The cost of spin 16 in Ta³⁷⁺

In atomic units and in the continuum, 36 electrons around a fixed charge 73 have H = Σ (pᵢ²/2 − 73/rᵢ) + Σ 1/rᵢⱼ, with 630 pairs. E is the lowest energy, and E′ the lowest with 34 spins up and 2 down (total spin at least 16). Bound Δ = E′ − E.

Final and intermediate bounds are rounded outwards (lower ones down, upper ones up), with their coefficients rounded in the safe direction. Percentages come from the printed numbers.

1. Bare shells. Each spin has n² places at −5329/(2n²). Freely filled, the shells hold 2, 8, 18, 8. At spin 16 they hold 1, 4, 9, 16, 4 up and 1, 1 down. Without repulsion,
E ≥ −(5329/2)·(2 + 8/4 + 18/9 + 8/16) = −69277/4 ≥ −17320,
E′ ≥ −(5329/2)·(2 + 5/4 + 9/9 + 16/16 + 4/25) ≥ −14415.

2. Screened shells. Let v = δ/(e^(δr) − 1). Lowering the centrifugal 1/r² to v² + δv makes −73v solvable (Eckart), with levels −(73/n − nδ/2)²/2 for all ℓ < n. Once n²δ ≥ 146 a level counts as 0, which is higher. The two fillings give at least
S = −(73 − δ/2)² − 4(73/2 − δ)² − 9(73/3 − 3δ/2)² = −15987 + 1022δ − 49δ²/2, if δ ≥ 73/8, which unbinds n = 4 and leaves 8 of the 36 at zero energy;
S′ = −(73 − δ/2)² − (5/2)(73/2 − δ)² − (9/2)(73/3 − 3δ/2)² − 8(73/4 − 2δ)² = −111909/8 + 1168δ − 359δ²/8, if δ ≥ 5.84, which unbinds n = 5 and leaves 4 of the 36 at zero energy.
A cloud with potential Q(1/r − v) turns p²/2 − 73/r into Q/73 of the screened operator plus 1 − Q/73 of the bare one, and each is filled separately.

3. Onsager's inequality. The kernel (1 − e^(−μr))/r < 1/r is positive definite, and completing its square about a potential u(r)/r with u(0) = 0 gives Σ 1/rᵢⱼ ≥ Σ u(rᵢ)/rᵢ − ½∫(u′² + u″²/μ²)dr − 18μ. For u = Q(1 − rv) the integral term is Q²(δ + δ³/(5μ²))(15 − π²)/36, and (15 − π²)/36 < 1/7. Here and below, the rows show each energy's best Q from a scan of integers, and one other.
Q = 36, μ = 1.6δ: E ≥ (36/73)S − (37/73)·17320 − (1296/7 + 1296/(35·1.6²) + 36·1.6/2)δ ≥ −16663 + 275.5δ − 12.09δ², at least −15096 for δ = 11.
Q = 39, μ = 1.7δ: E ≥ (39/73)S − (34/73)·17320 − (1521/7 + 1521/(35·1.7²) + 36·1.7/2)δ ≥ −16608 + 283.0δ − 13.09δ², at least −15079 for δ = 11.
Q = 36, μ = 1.6δ: E′ ≥ (36/73)S′ − (37/73)·14415 − (1296/7 + 1296/(35·1.6²) + 36·1.6/2)δ ≥ −14205 + 347.5δ − 22.14δ², at least −12842 for δ = 7.8.
Q = 40, μ = 1.7δ: E′ ≥ (40/73)S′ − (33/73)·14415 − (1600/7 + 1600/(35·1.7²) + 36·1.7/2)δ ≥ −14182 + 365.0δ − 24.59δ², at least −12828 for δ = 7.4.

4. Trial states. For this bound, take the fillings 1s² 2p⁶ 2s² 3d¹⁰ 3s² 3p⁶ 4f⁸ and 1s² 2p⁴ 2s¹ 3d⁵ 3s¹ 3p³ 4f⁷ 4s¹ 4p³ 4d⁵ 5g⁴, which needn't be the atom's own. Average over determinants and drop exchange. By Newton's theorem each pair repels by at most ⟨1/r⟩ of its later member, so each subshell sees a point charge Z* and can be hydrogenic. Within a nodeless one there is a further factor 1 − C(4n, 2n)/16ⁿ, at most 5/8 for 1s, 0.73 for 2p, 0.78 for 3d, 0.81 for 4f and 0.83 for 5g. Some combination of hydrogenic 3d and 4d is orthogonal to the 3d already chosen, and serves as 4d with energy at most −Z*²/32; likewise for 2s, 3s, 3p, 4s and 4p.
1s²: Z* = 73 − 5/16 = 72.6875, energy −2·72.6875²/2 ≤ −5283
2p⁶: Z* = 73 − 2 − 2.5·0.73 = 69.175, energy −6·69.175²/8 ≤ −3588
2s²: Z* = 73 − 8 − 0.5 = 64.5, energy −2·64.5²/8 ≤ −1040
3d¹⁰: Z* = 73 − 10 − 4.5·0.78 = 59.49, energy −10·59.49²/18 ≤ −1966
3s²: Z* = 73 − 20 − 0.5 = 52.5, energy −2·52.5²/18 ≤ −306
3p⁶: Z* = 73 − 22 − 2.5 = 48.5, energy −6·48.5²/18 ≤ −784
4f⁸: Z* = 73 − 28 − 3.5·0.81 = 42.165, energy −8·42.165²/32 ≤ −444
The sum gives E ≤ −13411.
1s²: Z* = 73 − 5/16 = 72.6875, energy −2·72.6875²/2 ≤ −5283
2p⁴ (3↑, 1↓): Z* = 73 − 2 − 1.5·0.73 = 69.905, energy −4·69.905²/8 ≤ −2443
2s¹ (1↑, 0↓): Z* = 73 − 6 = 67, energy −67²/8 ≤ −561
3d⁵ (5↑, 0↓): Z* = 73 − 7 − 2·0.78 = 64.44, energy −5·64.44²/18 ≤ −1153
3s¹ (1↑, 0↓): Z* = 73 − 12 = 61, energy −61²/18 ≤ −206
3p³ (3↑, 0↓): Z* = 73 − 13 − 1 = 59, energy −3·59²/18 ≤ −580
4f⁷ (7↑, 0↓): Z* = 73 − 16 − 3·0.81 = 54.57, energy −7·54.57²/32 ≤ −651
4s¹ (1↑, 0↓): Z* = 73 − 23 = 50, energy −50²/32 ≤ −78
4p³ (3↑, 0↓): Z* = 73 − 24 − 1 = 48, energy −3·48²/32 = −216
4d⁵ (5↑, 0↓): Z* = 73 − 27 − 2 = 44, energy −5·44²/32 ≤ −302
5g⁴ (4↑, 0↓): Z* = 73 − 32 − 1.5·0.83 = 39.755, energy −4·39.755²/50 ≤ −126
The sum gives E′ ≤ −11599.

Result: Δ ≥ 13411 − 12828 = 583 and Δ ≤ 15079 − 11599 = 3480. So the ground state of Ta³⁷⁺ has spin at most 15. The bare shells alone give Δ ≥ −1004, so the proof needs the screening. The interval from 583 to 3480 is 99.7% as wide as the bare value of Δ, which step 1 puts at 17320 − 14415 = 2905. A numerical mean field gives −13992 and −12014, so Δ ≈ 1978 (uncertified).

Second case. The cost of spin 16 in Fl⁷⁸⁺. 36 electrons around a fixed charge 114 have H = Σ (pᵢ²/2 − 114/rᵢ) + Σ 1/rᵢⱼ, with 630 pairs.

1. Bare shells. Each spin has n² places at −6498/n². Freely filled, the shells hold 2, 8, 18, 8. At spin 16 they hold 1, 4, 9, 16, 4 up and 1, 1 down. Without repulsion,
E ≥ −6498·(2 + 8/4 + 18/9 + 8/16) ≥ −42240,
E′ ≥ −6498·(2 + 5/4 + 9/9 + 16/16 + 4/25) ≥ −35160.

2. Screened shells. The two fillings give at least
S = −(114 − δ/2)² − 4(57 − δ)² − 9(38 − 3δ/2)² = −38988 + 1596δ − 49δ²/2, if δ ≥ 57/4, which unbinds n = 4 and leaves 8 of the 36 at zero energy;
S′ = −(114 − δ/2)² − (5/2)(57 − δ)² − (9/2)(38 − 3δ/2)² − 8(57/2 − 2δ)² = −68229/2 + 1824δ − 359δ²/8, if δ ≥ 9.12, which unbinds n = 5 and leaves 4 of the 36 at zero energy.

3. Onsager's inequality. The kernel (1 − e^(−μr))/r < 1/r is positive definite, and completing its square about a potential u(r)/r with u(0) = 0 gives Σ 1/rᵢⱼ ≥ Σ u(rᵢ)/rᵢ − ½∫(u′² + u″²/μ²)dr − 18μ.
Q = 36, μ = 1.6δ: E ≥ (6/19)S − (13/19)·42240 − (1296/7 + 1296/(35·1.6²) + 36·1.6/2)δ ≥ −41220 + 275.5δ − 7.737δ², at least −38770 for δ = 18.
Q = 40, μ = 1.7δ: E ≥ (20/57)S − (37/57)·42240 − (1600/7 + 1600/(35·1.7²) + 36·1.7/2)δ ≥ −41100 + 285.0δ − 8.597δ², at least −38740 for δ = 17.
Q = 36, μ = 1.6δ: E′ ≥ (6/19)S′ − (13/19)·35160 − (1296/7 + 1296/(35·1.6²) + 36·1.6/2)δ ≥ −34830 + 347.5δ − 14.18δ², at least −32710 for δ = 12.
Q = 40, μ = 1.7δ: E′ ≥ (20/57)S′ − (37/57)·35160 − (1600/7 + 1600/(35·1.7²) + 36·1.7/2)δ ≥ −34800 + 365.0δ − 15.75δ², at least −32690 for δ = 12.

4. Trial states.
1s²: Z* = 114 − 5/16 = 113.6875, energy −2·113.6875²/2 ≤ −12924
2p⁶: Z* = 114 − 2 − 2.5·0.73 = 110.175, energy −6·110.175²/8 ≤ −9103
2s²: Z* = 114 − 8 − 0.5 = 105.5, energy −2·105.5²/8 ≤ −2782
3d¹⁰: Z* = 114 − 10 − 4.5·0.78 = 100.49, energy −10·100.49²/18 ≤ −5610
3s²: Z* = 114 − 20 − 0.5 = 93.5, energy −2·93.5²/18 ≤ −971
3p⁶: Z* = 114 − 22 − 2.5 = 89.5, energy −6·89.5²/18 ≤ −2670
4f⁸: Z* = 114 − 28 − 3.5·0.81 = 83.165, energy −8·83.165²/32 ≤ −1729
The sum is −35789, and rounding up, E ≤ −35780.
1s²: Z* = 114 − 5/16 = 113.6875, energy −2·113.6875²/2 ≤ −12924
2p⁴ (3↑, 1↓): Z* = 114 − 2 − 1.5·0.73 = 110.905, energy −4·110.905²/8 ≤ −6149
2s¹ (1↑, 0↓): Z* = 114 − 6 = 108, energy −108²/8 = −1458
3d⁵ (5↑, 0↓): Z* = 114 − 7 − 2·0.78 = 105.44, energy −5·105.44²/18 ≤ −3088
3s¹ (1↑, 0↓): Z* = 114 − 12 = 102, energy −102²/18 = −578
3p³ (3↑, 0↓): Z* = 114 − 13 − 1 = 100, energy −3·100²/18 ≤ −1666
4f⁷ (7↑, 0↓): Z* = 114 − 16 − 3·0.81 = 95.57, energy −7·95.57²/32 ≤ −1997
4s¹ (1↑, 0↓): Z* = 114 − 23 = 91, energy −91²/32 ≤ −258
4p³ (3↑, 0↓): Z* = 114 − 24 − 1 = 89, energy −3·89²/32 ≤ −742
4d⁵ (5↑, 0↓): Z* = 114 − 27 − 2 = 85, energy −5·85²/32 ≤ −1128
5g⁴ (4↑, 0↓): Z* = 114 − 32 − 1.5·0.83 = 80.755, energy −4·80.755²/50 ≤ −521
The sum is −30509, and rounding up, E′ ≤ −30500.

Result: Δ ≥ 35780 − 32690 = 3090 and Δ ≤ 38740 − 30500 = 8240. So the ground state of Fl⁷⁸⁺ has spin at most 15. The bare shells already prove this, with Δ ≥ 620. The interval from 3090 to 8240 is 72.7% as wide as the bare value of Δ, which step 1 puts at 42240 − 35160 = 7080. A numerical mean field gives −36852 and −31265, so Δ ≈ 5587 (uncertified).